Gap of a valence-bond solid of spins 2, 1, 3/2 and 5/2

An infinite chain repeats the sites A, B, C, D, of spins 2, 1, 3/2, 5/2. H = Σhᵢ has P(3) on AB, 2P(5/2) on BC, 2P(3) + 2P(4) on CD and P(5/2) + P(7/2) + P(9/2) on DA, where P(J) projects two neighbours on total spin J. Bound the bulk gap Δ.

All bounds are rounded outwards (lower ones down, upper ones up). The percentage width comes from the printed bounds, as does the percentage after “at least”, which is rounded down.

The ground state Ω has n = 1, 1, 2, 3 spin-½ singlets on AB, BC, CD, DA, which caps J at 2, 3/2, 2, 3/2, and is unique by the AKLT argument. With x = Sᵢ·Sᵢ₊₁:
AB: J = 1, 2, 3 has x = −3, −1, 2, so h = (x + 3)(x + 1)/15
BC: J = 1/2, 3/2, 5/2 has x = −5/2, −1, 3/2, so h = (2x + 5)(x + 1)/10
CD: J = 1, 2, 3, 4 has x = −21/4, −13/4, −1/4, 15/4, so h = −(4x + 21)(4x + 13)(x − 5)/630
DA: J = 1/2, 3/2, 5/2, 7/2, 9/2 has x = −7, −11/2, −3, 1/2, 5, so h = (x + 7)(2x + 11)(6x² − 41x + 75)/5040

Upper bounds. The single mode ΣuᵢSᵢᶻΩ is orthogonal to Ω. Sᵢᶻ raises a bond's total spin J by at most 1, so the bond costs K|uᵢ − uᵢ₊₁|², with K the product of the top J's probability, the mean squared matrix element and the first penalty. Correlations are ⟨SᵢᶻSⱼᶻ⟩ = (Sᵢ+1)(Sⱼ+1)/3 times −n/(n+2) for each bond between.
bond | J: probability | squared element | K | −n/(n+2)
AB | 1: 1/2, 2: 1/2 | 2 → 3: 14/45 | 7/45 | −1/3
BC | 1/2: 4/9, 3/2: 5/9 | 3/2 → 5/2: 3/10 | 1/3 | −1/3
CD | 1: 9/16, 2: 7/16 | 2 → 3: 32/45 | 28/45 | −1/2
DA | 1/2: 8/15, 3/2: 7/15 | 3/2 → 5/2: 6/5 | 14/25 | −3/5
For uᵢ = (−1)ⁱ a cell has energy 1504/225 and squared norm 1993/87, so Δ ≤ 0.292. Multiplying uᵢ by 1, 1, 0, 1 on A, B, C, D changes these to 859/225 and 1679/116, so Δ ≤ 0.264. Optimizing a plane wave that alters Ω's matrix-product tensors on 1, 2, 3 sites (19, 66, 254 parameters, 0.2 s) gives Δ ≤ 0.261, 0.231, 0.228 at a phase per cell of 0. On 2 sites, waves with Sᶻ = 0, 1, 2 give 0.231, 0.231, 0.657.

On three sites the penalized spins of the two bonds overlap by 6j symbols. The lowest sectors of h₁ + h₂ with several states in which both bonds can be penalized:
sites | total spin | bond spins | overlaps | least nonzero level
ABC | 3/2 | 3 × 5/2 | [[√2/10]] | 25E² − 75E + 49 = 0, E = (15 − √29)/10
ABC | 5/2 | 3 × 5/2 | [[√3/5]] | 4/5
ABC | 7/2 | 3 × 5/2 | [[√10/5]] | 5E² − 15E + 6 = 0, E = (15 − √105)/10
BCD | 2 | 5/2 × 3 | [[√3/5]] | 25E² − 100E + 88 = 0, E = (10 − 2√3)/5
BCD | 3 | 5/2 × 3,4 | [[3√5/10,√7/14]] | (E − 2)(35E² − 140E + 72) = 0, E = (70 − 2√595)/35
BCD | 4 | 5/2 × 3,4 | [[√3/2,1/2]] | 2
CDA | 1 | 3 × 5/2 | [[√3/5]] | 4/5
CDA | 2 | 3,4 × 5/2,7/2 | [[13√14/70,3√42/70], [3√30/70,√10/70]] | 875E⁴ − 5250E³ + 10295E² − 7260E + 1344 = 0, E = 0.2832
CDA | 3 | 3,4 × 5/2,7/2,9/2 | [[11√42/140,13√105/210,√210/84], [3√30/28,5√3/42,√6/84]] | (E − 1)(E − 3)(1225E² − 3675E + 2256) = 0, E = 0.8610
DAB | 3/2 | 5/2 × 3 | [[√3/5]] | 25E² − 50E + 22 = 0, E = (5 − √3)/5
DAB | 5/2 | 5/2,7/2 × 3 | [[9√7/35], [√70/35]] | (E − 1)(25E² − 50E + 12) = 0, E = (5 − √13)/5
DAB | 7/2 | 5/2,7/2,9/2 × 3 | [[3√14/14], [8√21/63], [√6/18]] | 1
DAB | 9/2 | 7/2,9/2 × 3 | [[√66/9], [√15/9]] | 1
Over all sectors, listed or not, the nonzero levels are at least 0.4753 on ABC; 0.6061 on BCD; 0.2832 on CDA; 0.2788 on DAB. As H² ≥ Σ(hᵢ + hᵢ₊₁)² − Σhᵢ², and h² is at most its largest weight times h, H² ≥ γH holds with γ, set by CD, equal to 0.6061 + 0.2832 − 2, which is not positive.

Lower bounds. Let εₘ be the least nonzero level of m consecutive terms with open ends. Terms more than 1 apart commute, so their products are ≥ 0, and ‖h‖ ≤ 2. Squaring the block and adding its translates, as Knabe did, then gives Δ ≥ (mεₘ − 2)/(m − 1), which no length below makes positive. More flexibly, a semidefinite program makes Σᵢⱼhᵢhⱼ/(m − |i − j|) − γΣhᵢ/m + Y⊗1 − 1⊗Y ≥ 0 on the block, where Y acts on the excited states of m − 1 terms, within each total spin. Over all translates Y cancels and only distant products are missing, so H² ≥ γH and Δ ≥ γ.
m | largest matrix | εₘ ≥ | its total spin and sites | unknowns in Y | γ | seconds
2 | 4 | 0.2788 | 5/2, DAB | 7 | fails (≈ −0.58) | 0.05
3 | 11 | 0.2435 | 2, CDAB | 79 | 0.117 | 0.3
4 | 48 | 0.2444 | 5/2, CDABC | 911 | 0.210 | 1
5 | 206 | 0.2443 | 3, CDABCD | – | not run | 0.4

What mattered at m = 4. Each version of that inequality is limited by a worst block state (uncertified), whose products at distance 0, 1, … add up to about the best γ, in units of its energy. With Y = 0 it has 19, 59, 19, 3% of its energy on successive terms, whereas Y forces equal shares, on average over where the block starts.
version | % of its energy in the leading parts of h | products by distance | γ
Y = 0 | DA(5/2): 55, CD(3): 19, AB(3): 18, DA(7/2): 4, the rest: 4 | 1.228, −1.385, 0.131, 0.001 | none
no products beyond distance 1 | DA(5/2): 39, CD(3): 23, AB(3): 20, BC(5/2): 15, the rest: 3 | 1.398, −1.476 | none
full | DA(5/2): 48, AB(3): 25, CD(3): 17, BC(5/2): 9, the rest: 1 | 1.269, −1.193, 0.130, 0.006 | 0.210

So 0.210 ≤ Δ ≤ 0.228, a width of 7.9% of the upper bound. The bound from the best explicit u above is too high by at least 15%.